Bounds on the magnetization curve of the spin-1/2 Heisenberg antiferromagnet on the tetragonal lattice, J = (1, 3/4)

Spins 1/2 sit on the infinite tetragonal lattice (square layers in a simple stack). Its 3D cell has one site (A), and A(1,0,0) is A shifted by (1,0,0) cells. Each cell's three bonds form two symmetry classes:
class 1, J₁ = 1: A–A(1,0,0), A–A(0,1,0) (in a layer, making sheets)
class 2, J₂ = 3/4: A–A(0,0,1) (between layers, making chains)
H = Σ J Sᵢ·Sⱼ − h Σ Sᶻᵢ counts each bond once, with ħ = 1. Bound the ground-state energy per site e at every h ≥ 0, and the field h* at which all spins become polarized.

Decimal bounds and ranges are rounded outwards (lower ends down, upper ends up). Gaps and the trial energy's size come from the rounded bounds.

Let c₁, c₂ be the mean of ⟨S·S⟩ over each class, and m that of ⟨Sᶻ⟩. Then e = 2c₁ + (3/4)c₂ − hm. A piece with total spin T has Tᶻ ≤ T, so any rising line under its levels, plotted against T, is an operator inequality in Tᶻ. Averaged over the piece's symmetry copies, it holds for these means in any state. S₁, S₂, … are a piece's spins as listed, and a sum of spins shares its letter with its quantum number.

The bond A–A(1,0,0) has levels −3/4, 1/4 at T = 0, 1, so c₁ ≥ max[−3/4, 2m − 3/4].
The bond A–A(0,0,1) likewise gives c₂ ≥ max[−3/4, 2m − 3/4].
(a) On the six-arm star {A, A(1,0,0), A(−1,0,0), A(0,1,0), A(0,−1,0), A(0,0,1), A(0,0,−1)}, K = S₂+…+S₇ and T = S₁+K give S₁·K = (1/2)T(T+1) − (1/2)K(K+1) − 3/8. Its lowest level for each T is −1, −3/2, −2, 3/2 at T = 1/2, 3/2, 5/2, 7/2, and Tᶻ averages to 7m. So
  4c₁ + 2c₂ ≥ max[−2, (49/2)m − 43/4].
(b) On the square {A, A(1,1,0), A(1,0,0), A(0,1,0)} (opposite corners first), K = S₁+S₂, L = S₃+S₄ and T = K+L give K·L = (1/2)T(T+1) − (1/2)L(L+1) − (1/2)K(K+1). Its lowest level for each T is −2, −1, 1 at T = 0, 1, 2, and Tᶻ averages to 4m. So
  4c₁ ≥ max[−2, 4m − 2, 8m − 3].

Minimizing e under these, with c₁ ≤ 1/4, c₂ ≤ 1/4 and |m| ≤ 1/2, gives a broken line:
h | optimal c₁, c₂ | optimal m | e ≥
0 to 1/2 | −1/2, 0 | 0 | −1
1/2 to 7/2 | −5/16, −3/8 | 3/16 | −29/32 − (3/16)h
7/2 to 11/2 | −1/4, −1/4 | 1/4 | −11/16 − (1/4)h
above 11/2 | 1/4, 1/4 | 1/2 | 11/16 − (1/2)h
As e is concave in h, and its slope is at least −1/2, only the corners need proof, each by a positive combination of the inequalities:
  h = 0: e = (3/4)(2c₁ + c₂) + (1/2)c₁ ≥ −3/4 − 1/4 = −1
  h = 1/2: e = (3/4)(2c₁ + c₂) + (1/2)(c₁ − m) ≥ −3/4 − 1/4 = −1
  h = 7/2: e = (3/4)(c₂ − 2m) + 2(c₁ − m) ≥ −9/16 − 1 = −25/16
  h = 11/2: e = 2(c₁ − 2m) + (3/4)(c₂ − 2m) ≥ −3/2 − 9/16 = −33/16

Trial states give upper bounds. In the cone state the spins have an azimuth advancing by 180°, 180° and 180° per cell along the axes, and one polar angle θ. So e ≤ −(11/16) sin²θ + (11/16) cos²θ − (1/2)h cos θ, which is least at cos θ = (2/11)h, up to 1.
State 1 has all spins up: c₁ = 1/4, c₂ = 1/4 and m = 1/2, so e ≤ 11/16 − (1/2)h.

The pieces are added one at a time below. Gaps are relative to 0.687, the size of the trial energy at h = 0. The last column is what the inequalities allow once e is at most the trial energy, before that is rounded.
h | e ≥ from bonds | with (a) | with (b) | e ≤ | gap | m over its saturated value
0 | −2.063 | −1.063 | −1.000 | −0.687 (cone) | 46% | ≤ 0.50
1 | −2.063 | −1.125 | −1.094 | −0.732 (cone) | 53% | ≤ 0.60
2 | −2.063 | −1.334 | −1.282 | −0.869 (cone) | 60% | ≤ 0.69
3 | −2.063 | −1.542 | −1.469 | −1.096 (cone) | 54% | 0.07 to 0.78
4 | −2.063 | −1.750 | −1.688 | −1.414 (cone) | 40% | 0.23 to 0.87
5 | −2.063 | −1.959 | −1.938 | −1.823 (cone) | 17% | 0.36 to 0.96

Above h = 11/2 the lower bound equals the polarized state's energy, so h* ≤ 11/2 = 5.5. The cone is lower than that state up to h = 11/2. So h* = 11/2 exactly.